Bounds from closed walks for the Falicov–Kimball model on the stub chain at n = 1

Spin-½ electrons move on an infinite one-dimensional lattice with sites A, B and C in each cell. Each cell's bonds, with the far end's cell offset in brackets, are of two types:
  α (backbone): A–B, B–A(1)
  β (stubs): A–C
Coordination numbers are 3 for A, 2 for B, and 1 for C.

  H = −Σ_bonds t↑ T↑_ij + Σ_sites U d_i,

with T↑_ij = c†_i↑ c_j↑ + h.c., n_i = n_i↑ + n_i↓ and d_i = n_i↑ n_i↓. Here t↑ = 1 and U = 4. There is n = 1 electron per site, with any magnetization, and e is the ground-state energy per site. What do closed walks prove about e and ⟨d⟩?

Bounds are rounded outwards (lower ones down, upper ones up).

The Langer–Mattis bound. The lattice is bipartite, with A on one side and B and C on the other, so averaging over particle–hole conjugation makes every ⟨n_iσ⟩ = ½. Then b_iσ = (2n_i,−σ − 1)c_iσ has {b, b†} = 1 and ⟨{c, b†}⟩ = 0, so c and b obey Pauli's principle as two orbitals would. Since d = (c†b + b†c)/4 + n_σ/2, H is quadratic in them apart from U/4 per site, and a level ε of the spin-up hopping matrix gives the block [[ε, 1], [1, 0]] for spin up, which takes all of U. Filling the negative levels gives
  e ≥ 1 − avg √(0.25ε² + 1),
where avg is the mean over that matrix's spectrum. Freezing the down spins on either sublattice, with equal probability, puts the up spins in a staggered potential ±2, so
  e ≤ 1 − avg √(0.25ε² + 1). The two expressions agree, so this is the exact energy.

At wave number k the levels solve ε³ − (3 + 2 cos k)ε = 0. Let w count the walks of j steps to each site. Then Σw², averaged over the start, is M_2j = avg ε^2j.
  From A, by j:
    1: 1 on B(−1), B, C. Σw² = 3.
    2: 3 on A; 1 on A(−1), A(1). Σw² = 11.
    3: 4 on B(−1), B; 3 on C; 1 on B(−2), C(−1), B(1), C(1). Σw² = 45.
    4: 11 on A; 6 on A(−1), A(1); 1 on A(−2), A(2). Σw² = 195.
    5: 17 on B(−1), B; 11 on C; 7 on B(−2), B(1); 6 on C(−1), C(1); 1 on B(−3), C(−2), B(2), C(2). Σw² = 873.
    6: 45 on A; 30 on A(−1), A(1); 9 on A(−2), A(2); 1 on A(−3), A(3). Σw² = 3989.
  From B, by j:
    1: 1 on A, A(1). Σw² = 2.
    2: 2 on B; 1 on B(−1), C, B(1), C(1). Σw² = 8.
    3: 4 on A, A(1); 1 on A(−1), A(2). Σw² = 34.
    4: 8 on B; 5 on B(−1), B(1); 4 on C, C(1); 1 on B(−2), C(−1), B(2), C(2). Σw² = 150.
    5: 17 on A, A(1); 7 on A(−1), A(2); 1 on A(−2), A(3). Σw² = 678.
    6: 34 on B; 24 on B(−1), B(1); 17 on C, C(1); 8 on B(−2), B(2); 7 on C(−1), C(2); 1 on B(−3), C(−2), B(3), C(3). Σw² = 3116.
  From C, by j:
    1: 1 on A. Σw² = 1.
    2: 1 on B(−1), B, C. Σw² = 3.
    3: 3 on A; 1 on A(−1), A(1). Σw² = 11.
    4: 4 on B(−1), B; 3 on C; 1 on B(−2), C(−1), B(1), C(1). Σw² = 45.
    5: 11 on A; 6 on A(−1), A(1); 1 on A(−2), A(2). Σw² = 195.
    6: 17 on B(−1), B; 11 on C; 7 on B(−2), B(1); 6 on C(−1), C(1); 1 on B(−3), C(−2), B(2), C(2). Σw² = 873.
So M_2 = (3 + 2 + 1)/3 = 2, M_4 = (11 + 8 + 3)/3 = 22/3, M_6 = (45 + 34 + 11)/3 = 30, M_8 = (195 + 150 + 45)/3 = 130, M_10 = 582 and M_12 = 7978/3.

In x = ε², the square root has negative even derivatives and positive odd ones. So Gauss's quadrature overestimates its mean, and Radau's, with an extra node at x = 0, underestimates it.
  One Gauss node, at M_2: e ≥ 1 − √(0.25 × 2 + 1) ≥ −0.2248.
  One Radau node, at M_4/M_2 = 11/3 with weight M_2²/M_4 = 6/11: 1 − (5/11) × 1 − (6/11)√(0.25 × 11/3 + 1) gives e ≤ −0.2096.
More nodes are zeros of the orthogonal polynomials P_(j+1) = εP_j − a_j P_(j−1), with a_j = 2, 5/3, 14/15, 64/35, 135/224, 679/288. Each sum is of weight × square root, and its bound is certified from unrounded values.
  Gauss, to M_6: 15x² − 69x + 28 = 0 at 0.44977 and 4.15023; 0.58107 × 1.05472 + 0.41893 × 1.42743 ≈ 1.21086, so e ≥ −0.2109.
  Radau, to M_8: 7x² − 45x + 60 = 0 at 1.88756 and 4.54101; 0.35556 × 1.00000 + 0.34914 × 1.21321 + 0.29530 × 1.46125 ≈ 1.21065, so e ≤ −0.2106.
  Gauss, to M_10: 32x³ − 225x² + 363x − 36 = 0 at 0.10604, 2.28778 and 4.63744; 0.41394 × 1.01317 + 0.32418 × 1.25377 + 0.26188 × 1.46948 ≈ 1.21067, so e ≥ −0.2107.
  Radau, to M_12: 18x³ − 169x² + 477x − 384 = 0 at 1.38246, 3.23231 and 4.77412; 0.33681 × 1.00000 + 0.24777 × 1.16001 + 0.21132 × 1.34465 + 0.20410 × 1.48106 ≈ 1.21066, so e ≤ −0.2106.
Walks of 16, 24 or 32 steps give −0.21067 ≤ e ≤ −0.21066, in <0.1 s.

Anderson's bound instead spreads one cell of H − μN over equivalent terms of an operator h on the sites A0 B0 A1 B1 C1 A2, numbered from 1, and takes its lowest level over all particle numbers. Sites are named by position, so B1 is site B of cell 1. The best weights, at μ = 2, round to
  h = −0.46(T↑_12 + T↑_46)/2 − 1.54(T↑_23 + T↑_34)/2 − T↑_35 + 4 d_3 + 4(d_2 + d_4)/2 + 4 d_5 − 2 n_3 − 2(n_2 + n_4)/2 − 2 n_5.
With 0, 1, 2, … electrons the lowest levels are about 0.00, −3.29, −4.89, −5.94, −6.640, −6.640, −6.640, −6.640, −6.640, −5.94, −4.89, −3.29, 0.00. The proved minimum gives e ≥ [−6.64027 + 2 × 3]/3 ≥ −0.21343.
Below, U varies, and the best bounds' gap is relative to |upper bound|.
U | Langer–Mattis | cluster | upper bound | gap
1 | −0.41851 | −0.43191 | −0.41850 | last digit
2 | −0.32223 | −0.33030 | −0.32222 | last digit
4 | −0.21067 | −0.21343 | −0.21066 | last digit
8 | −0.11863 | −0.11917 | −0.11862 | last digit
16 | −0.06164 | −0.06171 | −0.06163 | last digit
The cluster is better in no row.

Thus, at U = 4, −0.21067 ≤ e ≤ −0.21066. The lower bound comes from walks of 32 steps, by a separate certificate that is not shown. Since e is concave in U with slope ⟨d⟩, the chord to U = 8 gives ⟨d⟩ ≥ (−0.11863 + 0.21066)/4 ≥ 0.023, and that to U = 2 gives ⟨d⟩ ≤ (−0.21066 + 0.32223)/2 ≤ 0.056. Uncertified, the exact formula's slope is 0.039, and a matrix-product state with about the energy of the upper bound has 0.039.